The Hartree–Fock weight in AlNC, from energy moments

AlNC is linear, in the order Al–N–C along z. It has Al–N = 1.87 Å and N–C = 1.19 Å. Ĥ is the Coulomb Hamiltonian of 8 electrons (18 more are frozen) in 9 orbitals: 2π⁴ 8σ² 9σ² of Hartree–Fock (RHF) in cc-pVDZ, and the lowest 5 of the 6 virtual combinations closest to the STO-3G space. Its rounded integrals define a finite-basis problem, not the continuum one. Energies are in mEh, with totals counted from E(RHF) = −334.245 Eh. The Fock levels are 2π −486 (68% on N), 8σ −473 (90% on C), 9σ −341 (91% on Al), 3π 153 (87% on Al), 4π 336 (58% on C) and 10σ 402 (78% on Al). Percentages are uncertified weights of orbitals on atoms and, below, of vectors in excitations i → a of the RHF determinant (only the largest are listed).

ψ is the lowest of 1386 ¹A₁ states (in C₂v), with energy E₀. Bound w = |⟨Φ|ψ⟩|², for the RHF determinant Φ, from its Lanczos coefficients a_k (diagonal) and b_k, which encode its energy moments, and a sharp floor under the second level. Bounds are rounded outwards. Widths are taken from the printed bounds; other table entries, intermediate steps and diagnostics use unrounded values.

As exceptions, (V/D)², the share of the variance and the share of the slack come from the printed numbers.

The second ¹A₁ level (62% 2π → 3π), rounded down, is β = 266. A verified Cholesky factorization of Ĥ − β plus a rank-one term proves that only ψ lies below it (this step needs the whole matrix, and is not timed below). So w is Φ's whole weight below 266. These are the heaviest excitations in ψ, each with the norm V and mean energy D of its part of ĤΦ, and the first-order weight (V/D)² (all uncertified):
excitation | coupling V | energy D | (V/D)² | weight in ψ
2π² → 4π² | 245 | 1371 | 0.032 | 0.031
9σ² → 3π² | 83 | 540 | 0.024 | 0.021
2π² → 3π 4π | 93 | 1202 | 0.0060 | 0.0066
8σ² → 4π² | 70 | 990 | 0.0050 | 0.0050
9σ² → 3π 4π | 45 | 863 | 0.0027 | 0.0037

Their V² make up 87% of the variance, b₁² = 308.66². With a₁ = 0, Cantelli's inequality gives w ≥ 266²/(266² + 308.66²) ≈ 0.426. Next, a₂ = 1280.30, so the Ritz values are 640.15 ∓ √(640.15² + 308.66²) = −70.53 and 1350.83. As E₀ is below the first, averaging (Ĥ − 1350.83)² in Φ gives w ≤ (308.66² + 1350.83²)/1421.36² ≈ 0.951 (Gauss). For the other side, the pivots of the Lanczos matrix minus β start from d₁ = −266, with d₂ = 1280.30 − 266 + 308.66²/266 = 1372.5. Closing the chain with a* = β + b₂²/d₂ = 266 + 628.36²/1372.5 = 553.7 makes β an eigenvalue, with the levels −117.6, 266 and 1685.6 (Gauss–Radau) and the lowest eigenvector (1, −0.3812, 0.3568). No spectrum with these moments has less weight below β (Chebyshev–Markov–Stieltjes), so w ≥ 1/(1 + 0.3812² + 0.3568²) ≈ 0.785.

Repeating this for 10 steps (23 ms to find a_k and b_k), the lowest levels also enclose E₀ (Lehmann, Ritz). The last column uses the uncertified w = 0.91557:
k | a_k | b_k | d_k | a* | E₀ ≥ | E₀ ≤ | w ≥ | w ≤ | width/(1 − w)
1 | 0 | 309 | −266 | −92 | −358.2 | 0 | 0.426 | 1 | 6.8
2 | 1280 | 628 | 1372 | 554 | −117.7 | −70.5 | 0.785 | 0.951 | 2.0
3 | 2108 | 918 | 1554 | 809 | −90.2 | −80.6 | 0.886 | 0.932 | 0.54
4 | 1731 | 780 | 922 | 926 | −86.4 | −83.8 | 0.905 | 0.921 | 0.19
5 | 2309 | 1127 | 1383 | 1184 | −85.37 | −84.61 | 0.9116 | 0.9173 | 0.068
6 | 3288 | 1879 | 2104 | 1944 | −85.09 | −84.78 | 0.9137 | 0.9163 | 0.031
7 | 4882 | 2035 | 2938 | 1676 | −84.96 | −84.84 | 0.9148 | 0.9159 | 0.013
8 | 4506 | 2449 | 2830 | 2384 | −84.910 | −84.863 | 0.91526 | 0.91573 | 0.0056
9 | 4445 | 1535 | 2060 | 1410 | −84.892 | −84.875 | 0.91544 | 0.91563 | 0.0023
10 | 3609 | 1587 | 2199 | 1411 | −84.8845 | −84.8792 | 0.915527 | 0.915592 | 0.00077

At k = 3, 64% of the slack is in the lower bound, whose spectrum puts 0.065 at 266. The true second level has no weight, and the heaviest excited levels have 0.0075 at 414 (78% 9σ → 10σ), 0.015 at 484 (73% 9σ² → 3π²) and 0.0088 at 664 (35% 8σ² → 3π 4π), uncertified. Lowering β to 91 or −15 would leave w ≥ 0.795 or 0.452. Knowing E₀ = −84.88 would give Eckart's w ≥ 266/350.88 ≈ 0.758, and Gordon's w ≤ 1/(1 + (84.88/308.66)²) ≈ 0.930, and then [0.893, 0.921] at k = 2, [0.9103, 0.9165] at k = 3 and [0.9142, 0.9158] at k = 4.

Varying N–C, with new orbitals each time:
N–C | b₁ | a₂ | b₂ | β | w ≥ (Cantelli) | w at k = 2 | w later | heaviest excitation
1.00 Å | 314 | 1511 | 626 | 368 | 0.578 | [0.871, 0.962] | [0.9308, 0.9342] at k = 5 | 2.5% 9σ² → 3π²
1.19 Å | 309 | 1280 | 628 | 266 | 0.426 | [0.785, 0.951] | [0.9137, 0.9163] at k = 6 | 3.1% 2π² → 4π²
1.40 Å | 307 | 1144 | 680 | 148 | 0.188 | [0.584, 0.941] | [0.8864, 0.8896] at k = 7 | 2.4% 2π² → 4π²
1.60 Å | 336 | 1181 | 803 | 48 | 0.020 | [0.258, 0.935] | [0.8391, 0.8429] at k = 9 | 4.3% 2π² → 3π²
1.90 Å | 366 | 1166 | 925 | −76 | none | [0.002, 0.924] | [0.6755, 0.6800] at k = 13 | 9.5% 2π → 3π

So w falls at each step from 1.00 Å to 1.90 Å.